One qubit and one mode with anisotropic coupling

With Pauli matrices X, Y, Z and an untruncated oscillator a, in units of a's quantum,
H = 0.25Z + a†a + [(X + 0.5iY)a† + h.c.].
Bound the ground energy E from below, by sums of squares and by constraints on the ground state's moments.

Bounds are rounded outwards (lower ones down, upper ones up). Gaps and percentages come from the printed numbers, unless stated otherwise.

H is real and commutes with Z(−1)^(a†a). A Ritz state with up to 10 quanta gives E ≤ −1.28115, which is S ≈ 1.03 below the uncoupled level at −0.250. Dropping the square A†A with A = X + 0.5iY + a leaves −1.25 + 1.25Z, so E ≥ −2.5000, a gap of 1.2 S.

Any other squares A†A may be dropped too, if what remains acts on the qubit alone. Letting A combine a, a† and qubit operators of the same symmetry gives −1.6271, closing 72% of that gap. Further terms in A, the best pair first:
Za and Za†: −1.3223, 97% closed.

Rounded, such a certificate is H = R + Σ Qᵢⱼvᵢ†vⱼ, with Q positive semidefinite and given by its lower triangle:
v = (X, iY, a, a†, Za, Za†),
Q = [0.58; −0.23, 0.58; 0.33, 0.08, 0.39; 0.17, −0.17, 0, 0.11; 0.08, 0.33, 0.1, 0, 0.39; −0.17, 0.17, 0, −0.1, 0, 0.11].
Expanding reproduces H's terms with oscillators, here up to adjoints:
Xa: 0.33 + 0.17 + 0.33 + 0.17 = 1
iYa: −0.08 − 0.17 − 0.08 − 0.17 = −0.5
a†a: 0.39 + 0.11 + 0.39 + 0.11 = 1
Za†a: 2·0.1 − 2·0.1 = 0
What remains is R = −1.38 − 0.01Z, whose lowest eigenvalue gives E ≥ −1.39. This short version closes 91% of the first gap.

Allowing every A that is linear in the oscillator is the same as minimizing ⟨H⟩ over moments of degree 2 with all ⟨A†A⟩ ≥ 0, and gives −1.3223. An eigenstate also has ⟨[H, O]⟩ = 0, which that optimum violates. For example, with shares from unrounded bounds:
[H, Xa] = −1 + 0.5Z − Xa + 0.5iYa − Za² + Za†a has the mean 0.23. Imposed alone, it closes 41% of what is left.
[H, iYa] = 0.5 − Z + 0.5Xa − iYa − 2(Za² + Za†a) has the mean 0.23. Imposed alone, it closes 6.7% of what is left.
A ground state has ⟨O†[H, O]⟩ ≥ 0 as well, since O cannot lower its energy. One case limits the fourth moment:
O = a²: ⟨2Xa†²a + iYa†²a + 2a†²a²⟩ ≤ 0.

In the table O runs over the products whose commutator fits the degree, and ⟨Oᵢ†[H, Oⱼ]⟩ is a positive matrix.
constraints | moments | lower bound | gap/S | time
degree 2: squares | 7 | −1.3223 | 0.040 | 8 ms
and [H, O] | 7 | −1.3002 | 0.018 | 10 ms
and O†[H, O] | 7 | −1.3002 | 0.018 | 20 ms
degree 4: squares alone | 17 | −1.3223 | 0.040 | 20 ms
and O†[H, O] for O = a² | 17 | −1.2837 | 0.0025 | 20 ms
and [H, O] | 17 | −1.2823 | 0.0011 | 20 ms
and O†[H, O] | 17 | −1.28134 | 1.8e-4 | 30 ms
Squares of degree 4 alone gain nothing, as their quartic terms cannot cancel. The solver's residuals are bounded with the ground state's ‖aᵏψ‖ ≤ 1.5ᵏ, which follows from taking those powers for O. Maximizing ⟨H⟩ under the last row's constraints gives E ≤ −1.2763 with no trial state.

With ⟨H⟩ held below the Ritz bound, the sixth row encloses these moments of the equal mixture of ground states:
moment | first row's optimum (uncertified) | proved
⟨Z⟩ | −0.345 | [−0.371, −0.367]
⟨Xa⟩ | −0.825 | [−0.718, −0.713]
⟨iYa⟩ | 0.267 | [0.279, 0.283]
⟨a²⟩ | 0.691 | [0.572, 0.578]
⟨a†a⟩ | 0.681 | [0.520, 0.527]